Covering a molecule with small reduced density matrices: 8 electrons in 8 orbitals of NiH⁻

NiH⁻. It lies along z. We keep 8 electrons in 8 localized ROHF/def2-SVP orbitals of the triplet, and freeze the other 22. Filled in the mean field: 1 = dyz(Ni), 2 = dxz(Ni), 3 = s(Ni). Half filled: 4 = dδ(Ni), 5 = dz²(Ni). Empty: 6 = outer s(Ni), 7 = outer dπ(Ni), 8 = outer dπ′(Ni). Outer orbitals lie beyond the valence shells.

H = Σ h_pq E_pq + ½ Σ (pq|rs)(E_pq E_rs − δ_qr E_ps), where E_pq = a_p†a_q + b_p†b_q, and a and b annihilate up and down electrons. Our bounds are for this finite model, defined by these rounded integrals, with h_pq = h_qp, (pq|rs) = (qp|rs) = (rs|pq) and all others zero. Repulsion integrals under 10 were replaced by their mean field. All energies are in millihartree.
h11 = −5821, h22 = −5821, h33 = −2309, h44 = −5782, h55 = −5652, h66 = −1928, h77 = −2723, h88 = −2723, h17 = −389, h18 = 1104, h27 = 1104, h28 = 389, h35 = 319, h36 = 835
(11|11) = 1022, (11|22) = 943, (11|33) = 335, (11|44) = 951, (11|55) = 935, (11|66) = 312, (11|77) = 640, (11|88) = 670, (22|22) = 1022, (22|33) = 335, (22|44) = 951, (22|55) = 935, (22|66) = 312, (22|77) = 670, (22|88) = 640, (33|33) = 260, (33|44) = 335, (33|55) = 331, (33|66) = 226, (33|77) = 314, (33|88) = 314, (44|44) = 1041, (44|55) = 909, (44|66) = 312, (44|77) = 639, (44|88) = 639, (55|55) = 958, (55|66) = 308, (55|77) = 631, (55|88) = 631, (66|66) = 207, (66|77) = 284, (66|88) = 284, (77|77) = 545, (77|88) = 503, (88|88) = 545
(12|12) = 39, (14|14) = 40, (15|15) = 27, (17|17) = 27, (18|18) = 126, (24|24) = 40, (25|25) = 27, (27|27) = 126, (28|28) = 27, (35|35) = 12, (36|36) = 40, (37|37) = 18, (38|38) = 18, (45|45) = 43, (47|47) = 12, (48|48) = 12, (57|57) = 10, (58|58) = 10, (67|67) = 18, (68|68) = 18, (78|78) = 21
(11|17) = 84, (11|18) = −239, (11|27) = −214, (11|28) = −76, (11|35) = −53, (11|36) = −130, (11|45) = 14, (11|78) = −12, (22|17) = 76, (22|18) = −214, (22|27) = −239, (22|28) = −84, (22|35) = −53, (22|36) = −130, (22|45) = −14, (22|78) = 12, (33|18) = −11, (33|27) = −11, (33|36) = −60, (44|17) = 77, (44|18) = −219, (44|27) = −219, (44|28) = −77, (44|35) = −51, (44|36) = −130, (55|17) = 76, (55|18) = −213, (55|27) = −213, (55|28) = −76, (55|35) = −54, (55|36) = −126, (55|56) = −10, (66|18) = −15, (66|27) = −15, (66|36) = −48, (77|12) = −12, (77|17) = 32, (77|18) = −92, (77|27) = −91, (77|28) = −33, (77|35) = −28, (77|36) = −107, (77|56) = −11, (88|12) = 12, (88|17) = 33, (88|18) = −91, (88|27) = −92, (88|28) = −32, (88|35) = −28, (88|36) = −107, (88|56) = −11
(12|17) = −12, (12|28) = −12, (12|45) = −14, (12|78) = 15, (14|48) = −13, (14|67) = −10, (17|18) = −40, (17|27) = −40, (18|27) = 101, (18|28) = 40, (18|35) = 18, (18|36) = 12, (24|47) = −13, (24|68) = −10, (27|28) = 40, (27|35) = 18, (27|36) = 12, (37|67) = −18, (38|68) = −18, (45|78) = −10

We want to raise a lower bound on the energy E of the lowest triplet by treating small clusters of orbitals exactly. Which clusters should they be, and how much does it matter that they agree where they overlap? The variational 2-RDM (two-electron reduced density matrix) lower bound, or bootstrap, is a semidefinite program. Its unknowns are the one- and two-body moments (expectation values), and it minimizes ⟨H⟩ under conditions that the true state meets. The moments that it finds, the minimizer, need not be those of any state. They can be taken real, and averaged over spin rotations and the changes of orbitals' signs that leave H unchanged. For an open shell, averaging over rotations makes the program smaller but the bound weaker. We start with the sum rules ⟨N⟩ = 8, ⟨E_pq N⟩ = 8⟨E_pq⟩ and ⟨S²⟩ = 2, and with ⟨O†O⟩ ≥ 0 for every O that removes two electrons (the P condition), adds two (Q) or moves one (G). At each step we try several further conditions, and keep the cheapest that gains at least nine tenths as much as the best.

For orbital 1, say, n1 = E11, m1 = 2 − n1, q1 = n1 − 1, S1 is its spin, and z1, s1 and d1 project on zero, single and double occupation. A configuration lists the number of electrons in each orbital. The upper bound comes from a truncated configuration-interaction (CI) trial state, here CISDT (up to three electrons moved from 22211000), at −21091.922. Its main configurations, with their weights rounded down, are 22211000 98.1%, 22011200 0.69%, 11211011 0.29%, 22112000 0.27%, 20211020 0.12%, 02211002 0.12%. We build several such states with the help of full CI, which is affordable here, and pick one with a small error. Full CI also guides the search, by showing how much is left to gain. Numbers are computed in floating point unless they are called proved. Proved bounds are rounded outwards. Unproved energies and gains can be off by 1 in their last digit, as we round them so that they add up. Working uses the printed numbers, an expectation value given without working uses the unrounded moments, and a 0 may be a small number rounded.

Step 1. P, Q and G give −21098.150, which leaves a gap of 6.228. We show a few of the moments, rounded, in units of 10⁻⁴. We mostly pick ones that differ a lot from the trial state's, or that a test below depends on.
moment | meaning | trial state | minimizer
d7 | outer dπ(Ni) doubly occupied | 17 | 41
s5 | dz²(Ni) singly occupied | 9963 | 9825
z3 | s(Ni) empty | 70 | 115
S2·S7 | spin correlation of dxz(Ni) and outer dπ(Ni) | −27 | −26
S3·S4 | spin correlation of s(Ni) and dδ(Ni) | 9 | 54
S5·S6 | spin correlation of dz²(Ni) and outer s(Ni) | 0 | −87
E81² | a pair from dyz(Ni) to outer dπ′(Ni) | −713 | −906
Against the trial state, the minimizer changes the terms of H that move no electrons by +6.53. Among the others, it saves most on moving a pair from dyz(Ni) to outer dπ′(Ni) (−2.42), then a pair from dxz(Ni) to outer dπ(Ni) (−2.42), then a pair from s(Ni) to outer dπ(Ni) (−1.16).

Erdahl's T1 condition is ⟨O†O + OO†⟩ ≥ 0 for any sum O of products of three annihilators. The three-body terms cancel. T2 is like T1, but for products of a creator followed by two annihilators. The negative eigenvalues of the whole T1 matrix, over spin orbitals, add up to −971 in those units, with most weight on products of the orbitals 356 (21%), 346 (11%), 127 (4%) and 128 (4%). Those of T2 add up to −3852, led by 6†56 (7%), 3†34 (3%), 6†46 (3%) and 3†35 (3%).

To find the numbered tests, we scan thousands of simple inequalities at the minimizer, and pick a few that it breaks, favouring short ones with a large estimated gain.

(1) An odd number of electrons in dxz(Ni) leaves a net spin. With Y = m2 − 1 and T = S2 + 2 S7, Y + 2Tz is odd, so its square is at least 1, and averaging over rotations gives 3Y² + 4T² ≥ 3.
⟨Y²⟩ = ⟨1 − m2 + 2 z2⟩ = 10000 − 181 + 2(27) = 9873
⟨T²⟩ = ⟨¾ s2 + 3 s7 + 4 S2·S7⟩ = ¾(127) + 3(19) + 4(−26) ≈ 48
⟨3Y² + 4T² − 3⟩ = 3(9873) + 4(48) − 30000 = −189, which is impossible. The trial state gives 87.

T2′ extends T2 by letting each of its two squares add its own single annihilators, on any of the same orbitals, to O.
(2) This tests the spins and occupations of s(Ni) and dδ(Ni) with the T2′ operators u = a3E34 and v = m3a4, writing (u,v) for ⟨u†v + vu†⟩.
(u,u) = ⟨m3 − z3 − 2 S3·S4⟩ = 267 − 115 − 2(54) = 44
(v,v) = ⟨m3 + 2 z3⟩ = 267 + 2(115) = 497
(u,v) = ⟨½ m3 + z3⟩ = ½(267) + 115 = 248.5
For O = 2u − v, (O,O) = 4(44) + 497 − 4(248.5) = −321, which is impossible. The trial state gives 43.

We can ask that a few orbitals have a positive reduced density matrix, with only the electron numbers and spins that the other orbitals can complete. Its higher moments are new unknowns, shared with any other condition on those orbitals.
A condition's cost is its number of Lagrange multipliers: one for an equation or inequality, and r(r + 1)/2 for each spin block with r rows, which makes 6304 for P, Q and G. Its least eigenvalue is that of its matrix at the current minimizer, in the moments' units, with a row for each distinct product of operators. Its gain is the rise in the bound when we add it and solve again. A density matrix has a row for each allowed state. Higher moments are chosen to make the least eigenvalue as large as possible, even where kept conditions share them.
We rank the small sets of orbitals by an estimate of their gain, and try the leading ones and a few others.
condition | cost | least eigenvalue | gain
density matrix of {2,7} | 15 | −2.1 | 0.106
density matrix of {3,4} | 15 | −22 | 0.033
density matrix of {1,2,7} | 105 | −0.71 | 0.357
density matrix of {1,7,8} | 105 | −0.74 | 0.579
density matrix of {2,7,8} | 105 | −0.74 | 0.579
density matrix of {4,6,8} | 105 | −4.3 | 0.036
We keep the density matrix of {1,7,8}, and the gap falls to 5.649.

Braces limit O to some orbitals. Doublet or quartet limits O to that spin. Occupation probabilities are only the diagonal of a density matrix: each pattern of up and down electrons on the orbitals gets a nonnegative probability. Three-positivity is ⟨O†O⟩ ≥ 0 for every O with terms of degree one and three, with the three-body moments as new unknowns.
How much of that density matrix was needed? Each of these follows from it, and is tried in its place.
condition | cost | least eigenvalue | gain | part of its gain
occupation probabilities of {1,7,8} | 36 | −0.52 | 0.106 | 18%
T1 on {1,7,8} | 37 | −4.3 | 0.024 | 4%
quartet T2 on {1,7,8} | 45 | −12 | 0.304 | 53%
density matrices of {1,7}, {1,8} and {7,8} | 45 | −2.1 | 0.106 | 18%
T2′ on {1,7,8} | 606 | −12 | 0.331 | 57%
T1 on {1,7,8} plus T2′ on {1,7,8} | 643 | – | 0.361 | 62%
three-positivity on {1,7,8} | 1094 | −6.4 | 0.550 | 95%

Step 2.
moment | meaning | trial state | minimizer
d6 | outer s(Ni) doubly occupied | 70 | 89
S3·S4 | spin correlation of s(Ni) and dδ(Ni) | 9 | 58
S4·S6 | spin correlation of dδ(Ni) and outer s(Ni) | 0 | 37
S5·S6 | spin correlation of dz²(Ni) and outer s(Ni) | 0 | −73
E72² | a pair from dxz(Ni) to outer dπ(Ni) | −713 | −909

(3) W = S5·S6 − 2 S4·S6 vanishes unless outer s(Ni) has an unpaired electron. If only orbital 5 has one too, W ≥ −¾, and if only 4 has, W ≥ −½. If both have, W is −¼ in the quartet and ¼ ± ½√7 in the doublets. So, rounding down, W ≥ −(9/8) s6.
⟨(9/8) s6 + S5·S6 − 2 S4·S6⟩ = (9/8)(6) + (−73) − 2(37) ≈ −140, which is impossible. The trial state gives 2.9.

(4) The spin of outer s(Ni) can't pair fully with s(Ni) and dz²(Ni) at once. They have spin j ≤ 1, and its product with a spin ½ is at least −(j + 1)/2. So S6·(S3 + S5) ≥ −s6.
⟨s6 + S3·S6 + S5·S6⟩ = 6 + (−1) + (−73) = −68, which is impossible. The trial state gives 1.3.

An independent density matrix keeps its higher moments to itself, which matters only if it has two or more orbitals in common with another.
condition | cost | least eigenvalue | gain if independent | gain
density matrix of {1,2,7} | 105 | −0.44 | 0.264 | 0.265
density matrix of {2,4,7} | 105 | −1.8 | – | 0.424
density matrix of {2,7,8} | 105 | −0.61 | 0.330 | 0.330
density matrix of {3,5,6} | 105 | −2.9 | – | 0.184
density matrix of {4,5,6} | 105 | −6.4 | – | 0.120
density matrix of {4,7,8} | 105 | 0.04 | 0.000 | 0.000
We keep the density matrix of {2,4,7}, and the gap falls to 5.225.

Step 3.
moment | meaning | trial state | minimizer
d6 | outer s(Ni) doubly occupied | 70 | 89
S3·S4 | spin correlation of s(Ni) and dδ(Ni) | 9 | 55
S4·S6 | spin correlation of dδ(Ni) and outer s(Ni) | 0 | 36
S5·S6 | spin correlation of dz²(Ni) and outer s(Ni) | 0 | −56
E72² | a pair from dxz(Ni) to outer dπ(Ni) | −713 | −864

The negative eigenvalues of T1 add up to −923, led by 356 (14%), 346 (12%), 148 (6%) and 128 (3%). Those of T2 add up to −3938, led by 6†56 (4%), 6†46 (3%), 3†34 (3%) and 8†18 (2%).

(5) The spin of dδ(Ni) can couple to outer s(Ni) only while that holds one electron, and S4·S6 is −¾ in a singlet and ¼ in a triplet. So S4·S6 ≤ ¼ s6.
⟨¼ s6 − S4·S6⟩ = ¼(7) − 36 ≈ −34, which is impossible. The trial state gives 0.6.

condition | cost | least eigenvalue | gain if independent | gain
density matrix of {4,6} | 15 | −17 | – | 0.031
density matrix of {1,2,7} | 105 | −0.33 | 0.085 | 0.292
density matrix of {1,4,8} | 105 | −1.9 | 0.356 | 0.638
density matrix of {1,6,7} | 105 | 0.13 | 0.000 | 0.000
density matrix of {2,7,8} | 105 | −0.24 | 0.177 | 0.416
density matrix of {3,4,6} | 105 | −4.8 | – | 0.065
We keep the density matrix of {1,4,8}, and the gap falls to 4.587.

Step 4.
moment | meaning | trial state | minimizer
m3 | holes in s(Ni) | 179 | 287
m3n6 | holes in s(Ni) times electrons in outer s(Ni) | 281 | 371
S5·S6 | spin correlation of dz²(Ni) and outer s(Ni) | 0 | −60
E72² | a pair from dxz(Ni) to outer dπ(Ni) | −713 | −825
E81² | a pair from dyz(Ni) to outer dπ′(Ni) | −713 | −837
Against the trial state, the minimizer changes the terms of H that move no electrons by +5.32. Among the others, it saves most on moving a pair from dyz(Ni) to outer dπ′(Ni) (−1.57), then a pair from dxz(Ni) to outer dπ(Ni) (−1.41), then two electrons from dxz(Ni) to outer dπ(Ni) and outer dπ′(Ni) (−1.34).

(6) An odd number of electrons in s(Ni), dz²(Ni) and outer s(Ni) leaves a net spin. With Y = m3 − q5 − n6 and T = S3 + S5 + S6, Y + 2Tz is odd, so 3Y² + 4T² ≥ 3.
⟨Y²⟩ = ⟨1 + m3 + n6 + 2 z3 − s5 + 2 d6 − 2 m3q5 − 2 m3n6 + 2 q5n6⟩ = 10000 + 287 + 187 + 2(107) − 9910 + 2(90) − 2(109) − 2(371) + 2(20) = 38
⟨T²⟩ = ⟨¾ s3 + ¾ s5 + ¾ s6 + 2 S3·S5 + 2 S3·S6 + 2 S5·S6⟩ = ¾(74) + ¾(9910) + ¾(7) + 2(−15) + 2(−2) + 2(−60) ≈ 7339
⟨3Y² + 4T² − 3⟩ = 3(38) + 4(7339) − 30000 = −530, which is impossible. The trial state gives 7.7.

condition | cost | least eigenvalue | gain if independent | gain
density matrix of {1,2,7} | 105 | −0.42 | 0.130 | 0.408
density matrix of {2,6,7} | 105 | −0.17 | 0.010 | 0.013
density matrix of {2,7,8} | 105 | −0.31 | 0.157 | 0.486
density matrix of {3,5,6} | 105 | −2.4 | – | 0.198
density matrix of {4,5,6} | 105 | −6.4 | – | 0.092
The last addition has raised the gain of the density matrix of {1,2,7} from 0.292 to 0.408. We keep the density matrix of {2,7,8}, and the gap falls to 4.101.

Step 5.
moment | meaning | trial state | minimizer
d6 | outer s(Ni) doubly occupied | 70 | 91
S3·S4 | spin correlation of s(Ni) and dδ(Ni) | 9 | 53
S4·S6 | spin correlation of dδ(Ni) and outer s(Ni) | 0 | 39
S5·S6 | spin correlation of dz²(Ni) and outer s(Ni) | 0 | −59
E81² | a pair from dyz(Ni) to outer dπ′(Ni) | −713 | −826

The negative eigenvalues of T1 add up to −897, led by 356 (17%), 346 (13%), 148 (3%) and 247 (3%). Those of T2 add up to −3778, led by 6†56 (5%), 6†46 (3%), 3†34 (3%) and 3†36 (2%).

(7) W = S1·S6 − 2 S4·S6 vanishes unless outer s(Ni) has an unpaired electron. If only orbital 1 has one too, W ≥ −¾, and if only 4 has, W ≥ −½. If both have, W is −¼ in the quartet and ¼ ± ½√7 in the doublets. So, rounding down, W ≥ −(9/8) s6.
⟨(9/8) s6 + S1·S6 − 2 S4·S6⟩ = (9/8)(7) + (−4) − 2(39) ≈ −74, which is impossible. The trial state gives 3.

condition | cost | least eigenvalue | gain if independent | gain
density matrix of {1,2,7} | 105 | −0.32 | 0.034 | 0.063
density matrix of {1,4,6} | 105 | −4.7 | 0.037 | 0.037
density matrix of {3,4,6} | 105 | −4.8 | – | 0.070
density matrix of {3,5,6} | 105 | −2.4 | – | 0.215
density matrix of {4,5,6} | 105 | −6.6 | – | 0.092
density matrix of {4,5,7} | 105 | 0.02 | 0.000 | 0.000
The last addition has cut the gain of the density matrix of {1,2,7} from 0.408 to 0.063. We keep the density matrix of {3,5,6}, and the gap falls to 3.886.

These five additions cost 525. Leaving out each addition in turn would lose 0.503, 0.736, 0.736, 0.503 and 0.215. For comparison, P, Q and G would leave 4.520 with all of T1 at a cost of 15792, or 0.583 with all of T2′ at a cost of 164856.

For the member of the multiplet with Sz = S, which S₊ annihilates, instead of the average over rotations, P, Q and G alone would cost 18200 and leave an energy gap of 3.664.

For the conditions that we kept, the Lagrange multipliers write H as a constant plus terms with nonnegative expectation values (a sum-of-squares certificate, too long to print). Rounding them and the trial state, checking in exact arithmetic and rounding the result outwards proves −21095.808 ≤ E ≤ −21091.921.
Evaluating the certificate in the trial state shows where the remaining gap is, rounded so as to add up: 0.784 in P, 0.200 in Q, 2.361 in G, 0.161 in the density matrix of {1,7,8}, 0.101 in the density matrix of {2,4,7}, 0.101 in the density matrix of {1,4,8}, 0.161 in the density matrix of {2,7,8} and 0.017 in the density matrix of {3,5,6}. Full CI gives −21092.217, so 0.295 of the gap is the trial state's own error.